Effective mass along ∇x from the ground state's density, in a tetragonal lattice with space group P4mm

In the infinite continuum, H = −∇² + (∇²√ρ)/√ρ has ground state √ρ, where

ρ = 1 + 0.2 C₁ − 0.15 C₂ − 0.25 C₃
C₁ = cos x + cos y
C₂ = sin z
C₃ = cos x cos z + cos y cos z

The coordinates are the phases of the reciprocal basis vectors, in which ∇² = ∂x² + ∂y² + 1.5∂z². For small k along ∇x the lowest band is φ|k|². Bound φ = m/m*, which is also a mean-field condensate's superfluid fraction at this density.

Bounds are rounded outwards (lower ones down, upper ones up). Percentages come from the printed numbers.

For periodic u, the state √ρ exp(iκ(x + u)) has energy κ²J, where J = ⟨ρ|∇(x + u)|²⟩ is a mean over the cell. The best u is exact to order κ², so φ = min J. Subdividing the cell proves 0.07 ≤ ρ ≤ 1.93, so φ ≥ 0.07. By Cauchy–Schwarz, any conserved current also gives a lower bound. A uniform one gives φ ≥ 1/⟨1/ρ⟩ ≥ 0.87, and straight streamlines (Leggett) the mean of each line's harmonic mean, φ ≥ 0.95. At fixed x, ρ averages to 1 + 0.2 cos x, so the best u(x) gives the harmonic mean of that, φ ≤ 0.980.

Any u has a residual r = ∇·ρ∇(x + u), and correcting it would lower J by exactly ⟨r (−∇·ρ∇)⁻¹ r⟩. Replacing ρ there by its extremes puts the minimum between J − R/0.07 and J − R/1.93, where R = ⟨r (−∇²)⁻¹ r⟩. These ten waves are needed, with −∇²f = tf:

wave | t | mean square
f₁ = sin x | 1 | 1/2
f₂ = sin x cos z | 2.5 | 1/4
f₃ = sin x cos y | 2 | 1/4
f₄ = sin x sin z | 2.5 | 1/4
f₅ = sin x cos y cos z | 3.5 | 1/8
f₆ = sin 2x | 4 | 1/2
f₇ = sin 2x cos z | 5.5 | 1/4
f₈ = sin x sin 2z | 7 | 1/4
f₉ = sin x cos y cos 2z | 8 | 1/8
f₁₀ = sin 2x cos 2z | 10 | 1/4

∇x·∇C₁ = −f₁, ∇x·∇C₂ = 0 and ∇x·∇C₃ = −f₂. So u = 0 has r = −0.2 f₁ + 0.25 f₂ and R = 0.2²×(1/2)/1 + 0.25²×(1/4)/2.5 ≈ 0.02625, giving 0.625 ≤ φ ≤ 0.987, which gains nothing from below. Next vary u in f₁ and f₂.

−∇·(C₁∇f₁) = f₃ + f₆
−∇·(C₂∇f₁) = f₄
−∇·(C₃∇f₁) = f₅ + f₇
−∇·(C₁∇f₂) = (5/2) f₅ + (7/4) f₇
−∇·(C₂∇f₂) = 2 f₈
−∇·(C₃∇f₂) = (1/2) f₃ + (1/2) f₆ + 2 f₉ + (5/4) f₁₀

With coefficients c₁ and c₂, J = 1 + 0.2 c₁ − 0.125 c₂ + 0.5 c₁² + 0.625 c₂². Near its minimum, u = −0.2 f₁ + 0.1 f₂ has J ≈ 0.9738 and
r = 0.0525 f₃ − 0.03 f₄ − 0.1 f₅ + 0.0525 f₆ − 0.085 f₇ + 0.03 f₈ + 0.05 f₉ + 0.03125 f₁₀.
Then R ≈ 0.00156 (its largest parts being 23% from f₅, 22% from f₆ and 22% from f₃), so 0.951 ≤ φ ≤ 0.973. The best u has the symmetry of ∇x·∇ρ, and all such waves up to a cutoff give:

symmetrized waves in u | J ≤ | φ ≥ | φ ≤ | width/(1 − φ) | time
4 with t ≤ 2.5 | 0.974 | 0.956 | 0.973 | 60% | 4 ms
9 with t ≤ 5 | 0.9726 | 0.9645 | 0.9723 | 28% | 0.9 ms
20 with t ≤ 8 | 0.9720 | 0.9702 | 0.9719 | 6.0% | 12 ms
47 with t ≤ 14.5 | 0.97174 | 0.97137 | 0.97173 | 1.3% | 5 ms
104 with t ≤ 25 | 0.971696 | 0.971643 | 0.971695 | 0.18% | 20 ms
230 with t ≤ 41.5 | 0.9716887 | 0.9716803 | 0.9716884 | 0.029% | 30 ms
509 with t ≤ 71 | 0.97168735 | 0.97168659 | 0.97168732 | 0.0026% | 91 ms

So 1.02913764 ≤ m*/m ≤ 1.02913842. Second order in ρ − 1 gives 1 − 0.02625, which is provably too high, by about 7.3% of 1 − φ. Along ∇z, φ lies in [0.9667, 0.9668], so that direction is heavier.

Changing the modulation gives:

ρ | second order | certified φ
1 + 0.1 C₁ − 0.075 C₂ − 0.125 C₃ | 0.9934 | [0.9933, 0.9934]
1 − 0.15 C₂ − 0.25 C₃ | 0.9938 | [0.9936, 0.9937]
1 + 0.2 C₁ − 0.25 C₃ | 0.9738 | [0.9718, 0.9719]
1 + 0.2 C₁ − 0.15 C₂ | 0.9800 | [0.9794, 0.9795]